Young-diagram inequalities for the SU(4) ladder with unequal legs

For each n ∈ ℤ, the sites aₙ and bₙ have four states (colours), P swaps two sites, and

H = Σₙ [2 P(aₙ, aₙ₊₁) + P(bₙ, bₙ₊₁) + 3 P(aₙ, bₙ)].

Bound the ground-state energy per cell, e, in exact rationals.

Bounds and percentage ranges are rounded outwards (lower ends down, upper ends up). The gap and percentages come from the printed bounds.

Averaged over n, let x = ⟨P(aₙ, aₙ₊₁)⟩, y = ⟨P(bₙ, bₙ₊₁)⟩ and z = ⟨P(aₙ, bₙ)⟩, so that e = 2x + y + 3z. A block here is two groups of sites, with one coupling inside each and one between them. The sum P(A) of all swaps in a group equals Σ(column − row) over the boxes of its Young diagram, which has at most four rows and is written by row lengths. The swaps across are P(A; B) = P(A ∪ B) − P(A) − P(B), and α⊗β → γ gives the diagrams of A, B and A ∪ B. A block's lowest level, averaged over its images under the lattice's symmetries, is a linear inequality on the means, and a linear program combines these.

Single bonds give x ≥ −1, y ≥ −1 and z ≥ −1, so e ≥ −2 − 1 − 3 = −6. Such blocks of three, four, five or six gain nothing in x, y and z alone.

Bring in the uncoupled p = ⟨P(aₙ, bₙ₊₁) + P(bₙ, aₙ₊₁)⟩/2, which must cancel in the end:
- P(a₁, b₁, a₃, b₃; a₂, b₂) is least for [211]⊗[2] → [2211], at −5 + 2 − 1 = −4, tied with [22]⊗[11] → [2211], [22]⊗[2] → [222] and [31]⊗[11] → [3111], so x + y + 2p ≥ −2.
- 2P(b₁, a₂; a₁) − P(b₁, a₂) is least for [11]⊗[1] → [111], at 2(−3 + 1) − (−1) = −3, tied with [2]⊗[1] → [21], so 2x + 2z − p ≥ −3.
- 2P(b₁, a₂; b₂) − P(b₁, a₂) is least for [11]⊗[1] → [111], at 2(−3 + 1) − (−1) = −3, tied with [2]⊗[1] → [21], so 2y + 2z − p ≥ −3.
Then e = (1/2)(x + y + 2p) + (3/4)(2x + 2z − p) + (1/4)(2y + 2z − p) + z ≥ −1 − 9/4 − 3/4 − 1 = −5. An optimal point is x = −2/3, y = −2/3, z = −1, p = −1/3.

Bring in the uncoupled q = ⟨P(aₙ, aₙ₊₂)⟩ and r = ⟨P(bₙ, bₙ₊₂)⟩, which must cancel in the end:
- P(a₁, b₂, b₃, a₄; a₂, a₃) is least for [211]⊗[2] → [2211], at −5 + 2 − 1 = −4, tied with [22]⊗[11] → [2211], [22]⊗[2] → [222] and [31]⊗[11] → [3111], so x + z + p + q ≥ −2.
- 3P(a₁, b₂, a₃; a₂) − P(a₁, b₂, a₃) is least for [111]⊗[1] → [1111], at 3(−6 + 3) − (−3) = −6, tied with [21]⊗[1] → [211] and [3]⊗[1] → [31], so 6x + 3z − 2p − q ≥ −6.
- 3P(b₁, a₂, b₃; b₂) − P(b₁, a₂, b₃) is least for [111]⊗[1] → [1111], at 3(−6 + 3) − (−3) = −6, tied with [21]⊗[1] → [211] and [3]⊗[1] → [31], so 6y + 3z − 2p − r ≥ −6.
- P(b₁, a₂, a₃, b₄; b₂, b₃) is least for [211]⊗[2] → [2211], at −5 + 2 − 1 = −4, tied with [22]⊗[11] → [2211], [22]⊗[2] → [222] and [31]⊗[11] → [3111], so y + z + p + r ≥ −2.
Then e = (3/16)(x + y + 2p) + (29/112)(x + z + p + q) + (29/112)(6x + 3z − 2p − q) + (13/112)(6y + 3z − 2p − r) + (13/112)(y + z + p + r) + (3/2)z ≥ −3/8 − 29/56 − 87/56 − 39/56 − 13/56 − 3/2 = −39/8 = −4.875. An optimal point is x = −5/8, y = −5/8, z = −1, p = −3/8, q = 0, r = 0.

All two-group blocks of up to six among seven consecutive sites (ordered a₁, b₁, a₂, …), with 10 unknowns, stay at −39/8. The uncoupled p, q and r were picked with hindsight, by trying subsets of the means in this program's certificate.

From above, take products of antisymmetrized blocks. A swap is −1 inside one, and between blocks its mean is the chance of equal colours. Periods of 1, 2, 3 and 4 cells were searched.
- Single sites, repeated every two cells: give colour 1 to a₁, b₂ and colour 2 to b₁, a₂. Then x = 0, y = 0 and z = 0, so e ≤ 0.
- Pairs, repeated every two cells: antisymmetrize a₁b₁ in colours {1, 2} and a₂b₂ in colours {3, 4}. Then x = 0, y = 0 and z = −1, so e ≤ −3.
- Up to four sites, repeated every two cells: antisymmetrize a₁b₁a₂b₂ in a singlet. Then x = (−1 + 1/4)/2 = −3/8, y = (−1 + 1/4)/2 = −3/8 and z = −1, so e ≤ −33/8 = −4.125.

Numerically, weighted clusters of 8 sites certify e ≥ −4.588 (4 s), and a matrix-product state of bond dimension 32 certifies e ≤ −4.341 (5 s). The gap between the rational bounds −39/8 and −33/8 is 0.750, about 13% of the best upper bound's depth below the infinite-temperature energy of 1.5. By the numerical bounds, the rational lower bound's own error is 38 to 72% of that gap.

The matrix-product state has x = −0.4980, y = −0.4491, z = −0.9656, p = −0.3340, q = 0.3191 and r = 0.3023 (uncertified). Its excess over −39/8, which includes its own error, is the sum of each inequality's slack times its multiplier:

inequality | slack | multiplier | product
x + y + 2p ≥ −2 | 0.3849 | 3/16 | 0.0722
x + z + p + q ≥ −2 | 0.5215 | 29/112 | 0.1350
6x + 3z − 2p − q ≥ −6 | 0.4641 | 29/112 | 0.1202
6y + 3z − 2p − r ≥ −6 | 0.7743 | 13/112 | 0.0899
y + z + p + r ≥ −2 | 0.5536 | 13/112 | 0.0643
z ≥ −1 | 0.0344 | 3/2 | 0.0516

These products, from the rounded means, add up to 0.5332.